The order of the levels of a Martin-type power law for bottom–charm mesons

In the continuum in three dimensions, H = −0.4∇² + V(r), in GeV and GeV⁻¹, for a reduced mass of 1.25, with V(r) = 7r^(1/10) − 8. A level's label starts with its number of radial nodes plus one. In what order do the lowest levels come, and how short a proof does each step have?

Bounds are rounded outwards (lower ones down, upper ones up), and each staircase's heights away from the curve that it bounds, sometimes with an extra margin. Gaps between levels come from the printed numbers.

At a fixed energy ε, w = √r times the radial function obeys w″ = Qw in the variable ln r, with Q = (ℓ + ½)² + 2.5r²(V − ε). By Sturm's theorem its zeros count the sector's levels below ε, and raising Q can only remove zeros. So a staircase above Q can prove that one level is below ε, and a staircase below Q that the next is above. The table lists consecutive levels from a validated integration, with the running number of states, not counting spin. It then gives the uncertified kinetic energy, the gap to the next level, between the middles of their intervals and relative to the lower one's kinetic energy, a separating ε, and the fewest steps found for the two staircases, with at most 60 each and round radii.

level | E between | states | ⟨T⟩ | gap | ε | steps
1s | −0.4521 and −0.4520 | 1 | 0.359 | 122% | −0.2 | 6 + 3
1p | −0.0156 and −0.0155 | 4 | 0.380 | 44% | 0.07 | 9 + 14
2s | 0.1521 and 0.1522 | 5 | 0.388 | 31% | 0.21 | 23 + 5
1d | 0.2705 and 0.2706 | 10 | 0.394 | 30% | 0.31 | 14 + 10
2p | 0.3869 and 0.3870 | 13 | 0.399 | 25% | 0.44 | 19 + 6
1f | 0.4855 and 0.4856 | 20 | 0.404 | 4.6% | – | none found
3s | 0.5040 and 0.5041 | 21 | 0.405 | 18% | 0.55 | 34 + 27
2d | 0.5754 and 0.5755 | 26 | 0.408 | 20% | 0.62 | 18 + 5
1g | 0.6587 and 0.6588 | 35 | 0.412 | – | – | –

Two of these pairs of staircases are written out below. On a step of height ±k², let a be k times its length in ln r. Then y = w′/w becomes k(y + k tanh a)/(k + y tanh a) for +k², and k(y − k tan a)/(k + y tan a) for −k². A finite first step starts w at y = k, and the last step adds a zero if it's entered with y < −k. A wall is an infinitely high step, which starts w at zero or ends the count. Each row gives the radius where a step ends, its height (proved in interval arithmetic), a, the new y and the zeros so far. The proof itself uses unrounded a and y.

For 1p < 0.07, Q = 2.25 − 20.175r² + 17.5r^(21/10), and a staircase above Q must give at least one zero:
r | height | a | y | zeros
0.81 | 2.26 | – | 1.503 | 0
1.2 | 0.26 | 0.2004 | 1.013 | 0
1.55 | −1.13 | 0.2721 | 0.5662 | 0
1.95 | −2.29 | 0.3474 | 0.01607 | 0
3.1 | −3.31 | 0.8434 | −2.008 | 0
3.7 | −0.88 | 0.1660 | −3.375 | 0
4.5 | 5.6 | 0.4632 | −6.139 | 0
6 | 29.58 | 1.565 | 33.94 | 1
∞ | wall | – | – | 1

For 2s > 0.07, Q = 0.25 − 20.175r² + 17.5r^(21/10), and a staircase below Q must give at most one zero:
r | height | a | y | zeros
0.13 | 0.15 | – | 0.3873 | 0
0.255 | −0.07 | 0.1783 | 0.2688 | 0
0.38 | −0.37 | 0.2426 | 0.1065 | 0
0.5 | −0.72 | 0.2329 | −0.09197 | 0
0.64 | −1.16 | 0.2659 | −0.3944 | 0
0.79 | −1.68 | 0.2729 | −0.8278 | 0
0.97 | −2.32 | 0.3126 | −1.601 | 0
1.25 | −3.32 | 0.4621 | −4.462 | 0
3.3 | −5.98 | 2.374 | −0.7613 | 1
3.8 | −4.72 | 0.3065 | −1.630 | 1
4.3 | −2.29 | 0.1871 | −2.407 | 1
4.9 | 1.6 | 0.1652 | −3.195 | 1
5.9 | 8.39 | 0.5379 | −3.867 | 1
∞ | 25.44 | – | k ≈ 5.044 | 1

For 1d < 0.31, Q = 6.25 − 20.775r² + 17.5r^(21/10), and a staircase above Q must give at least one zero:
r | height | a | y | zeros
1.05 | 6.26 | – | 2.502 | 0
1.45 | 2.74 | 0.5343 | 1.904 | 0
1.75 | 0.76 | 0.1639 | 1.510 | 0
2 | −0.69 | 0.1109 | 1.179 | 0
2.25 | −1.82 | 0.1589 | 0.8444 | 0
2.55 | −2.84 | 0.2109 | 0.4367 | 0
2.9 | −3.87 | 0.2530 | −0.06803 | 0
3.9 | −4.75 | 0.6457 | −1.751 | 0
4.3 | −3.49 | 0.1824 | −2.534 | 0
4.8 | −0.72 | 0.09334 | −3.628 | 0
5.4 | 4.5 | 0.2499 | −5.346 | 0
6.2 | 15.01 | 0.5352 | −10.63 | 0
8.4 | 68.02 | 2.505 | 9.170 | 1
∞ | wall | – | – | 1

For 2p > 0.31, Q = 2.25 − 20.775r² + 17.5r^(21/10), and a staircase below Q must give at most one zero:
r | height | a | y | zeros
0.56 | 0.91 | – | 0.9539 | 0
0.83 | −0.23 | 0.1887 | 0.6249 | 0
1.05 | −1.27 | 0.2650 | 0.2774 | 0
1.3 | −2.5 | 0.3377 | −0.2617 | 0
1.6 | −3.98 | 0.4142 | −1.209 | 0
2 | −5.83 | 0.5388 | −3.784 | 0
4.7 | −9.28 | 2.603 | −1.127 | 1
5.5 | −5.4 | 0.3653 | −2.474 | 1
6.5 | 1.57 | 0.2093 | −3.738 | 1
∞ | 16.07 | – | k ≈ 4.009 | 1